A spin-6 Bose gas with collision energies 6, 0, 2, 3, 5, 5, 2: bounds for all particle numbers

N bosons of spin f = 6 share one spatial mode, so each has 13 states. With n_F the number of pairs of total spin F = 0, 2, 4, 6, 8, 10, 12,
H = 6 n₀ + 2 n₄ + 3 n₆ + 5 n₈ + 5 n₁₀ + 2 n₁₂.
Bound the ground-state energy E_N for every N, and the energy per pair e = lim 2E_N/N².

Bounds are rounded outwards (lower ones down, upper ones up), and the certificate's constant and x_F terms down. Gaps and percentages come from the printed numbers.

The energy per pair is linear in the fractions x_F of pairs with each F, and any condensate bounds it from above. In one Zeeman state the x_F are squared Clebsch–Gordan coefficients, and the energies are about 2 for |6⟩, 3.435 for |5⟩, 3.770 for |4⟩, 3.401 for |3⟩, 3.112 for |2⟩, 2.724 for |1⟩ and 3.104 for |0⟩. The lowest has x = (0, 0, 0, 0, 0, 0, 1). Among all superpositions of two Zeeman states, the following have the two lowest interior minima. The state √p |6⟩ + √(1 − p) |−6⟩ has at most 2 p² + 2 (1 − p)² + 3.4723 p(1 − p), which is at most 1.869 at p = 1/2. The state √p |6⟩ + √(1 − p) |−5⟩ has at most 2 p² + (79/23) (1 − p)² + 3.7491 p(1 − p), which is at most 1.991 at p = 0.926. A search over all 13 amplitudes finds nothing below the best of these, so e ≤ 1.869, with x ≈ (0.07692, 0.24176, 0.14399, 0.03406, 0.00318, 0.00009, 0.50000).

For k = 1, …, 12, the rank-k multipole's square, N + 2 Σ R_k(F) n_F with the 6j symbol R_k(F) = 13{6 6 F; 6 6 k}, isn't negative. So G_k = Σ R_k(F) x_F ≥ −1/(N − 1), which tends to 0. Minimizing over the x_F under such conditions bounds e from below. Start from e ≥ 0 at x₂ = 1, and each time impose the violated one that gains most. Only the closest runners-up are named, and bounds come from the unrounded minima.
1. G₁₀ = (624036 x₀ − 222870 x₂ − 20976 x₄ + 254541 x₆ + 77694 x₈ + 4981 x₁₀ + 36 x₁₂)/624036 is −5/14 there. Imposing G₁₀ ≥ 0 gives e ≥ 1.400, at x₂ = 217/407 and x₆ = 190/407. In its place, G₃ (which was −0.60) would give 1.206, G₈ (which was −0.48) would give 1.155 and G₁ (which was −0.93) would give 1.040.
2. G₈ = (49742 x₀ − 23902 x₂ + 17461 x₄ − 16485 x₆ + 18657 x₈ + 6193 x₁₀ + 121 x₁₂)/49742 is −0.411 there. Imposing G₈ ≥ 0 gives e ≥ 1.687, at x₀ = 39/179, x₂ = 106/179 and x₄ = 34/179. In its place, G₁ (which was −0.73) would give 1.675, G₅ (which was −0.14) would give 1.576 and G₃ (which was −0.11) would give 1.528.
3. G₁ = (−42 x₀ − 39 x₂ − 32 x₄ − 21 x₆ − 6 x₈ + 13 x₁₀ + 36 x₁₂)/42 is −0.912 there. Imposing G₁ ≥ 0 gives e ≥ 1.846, at x₀ ≈ 0.106, x₂ ≈ 0.289, x₄ ≈ 0.089 and x₁₂ ≈ 0.516. In its place, G₃ (which was −0.56) would give 1.790.
4. G₃ = (−308 x₀ − 184 x₂ + 19 x₄ + 140 x₆ + 58 x₈ − 132 x₁₀ + 121 x₁₂)/308 is −0.070 there. Imposing G₃ ≥ 0 gives e ≥ 1.857, at x₀ ≈ 0.077, x₂ ≈ 0.243, x₄ ≈ 0.143, x₆ ≈ 0.036 and x₁₂ ≈ 0.501. In its place, G₅ (which was −0.051) would give 1.857.
All 12 now hold. As Σ x_F = 1,
6 x₀ + 2 x₄ + 3 x₆ + 5 x₈ + 5 x₁₀ + 2 x₁₂ ≥ 1.8578 + 3.479 G₁₀ + 0.9101 G₈ + 0.09185 G₁ + 0.1552 G₃ + 2.3515 x₈ + 3.0392 x₁₀,
so for every N, 1.8578 N(N − 1) − 4.63615 N ≤ 2E_N ≤ 1.869 N(N − 1). This certificate is rounded.

Unrounded, the best condensate has, for k ≤ 8, G₁ = 0, G₂ ≈ 0.63, G₃ = 0, G₄ ≈ 0.21, G₅ = 0, G₆ ≈ 0.034, G₇ = 0, G₈ ≈ 0.0024. With its energy rounded up to 1.869, the excess of 0.0112 over 1.8578 comes from the certificate's terms (multiplier times value in the unrounded state), led by 2.3515·0.00318 for x₈ (67%), 0.9101·0.00243 for G₈ (20%) and 3.0392·9.32×10⁻⁵ for x₁₀ (3%). The other 10% is rounding and smaller terms.

Any q of the bosons have at least the q-particle ground energy, so that energy per pair also bounds e. It can be taken for the plain H, or after subtracting the best multiples of the G_k.
q | levels | e ≥, plain | e ≥, with G_k | gap | time
2 | 7 | 0.000 | 1.857 | 0.82% | 1 ms
3 | 25 | 1.259 | 1.858 | 0.75% | 0.1 s
4 | 86 | 1.431 | 1.862 | 0.48% | 0.4 s
6 | 676 | 1.680 | 1.864 | 0.34% | 3 s
Gaps are shares of 303/91 − 1.869, the gain over the mean pair energy. So 1.864 ≤ e ≤ 1.869, with the lower bound from the row q = 6, whose own certificate isn't printed. With the energy capped at that upper bound, the linear program proves that the optimal condensate has 0.067 ≤ x₀ and a spin per boson, √(42 G₁), of at most 1.70.

At finite N, the bounds on E_N are:
N | ≥ (same certificate) | ≥ (linear program at this N) | ≤ (diagonalization) | ≤ (condensate)
4 | 1.8 | 4.0 | 8.6 | 11.3
5 | 6.9 | 8.6 | 16.2 | 18.7
6 | 13.9 | 15.1 | 25.3 | 28.1
8 | 33.4 | 33.7 | 49.1 | 52.4
9 | 46.0 | 46.2 | 63.8 | 67.3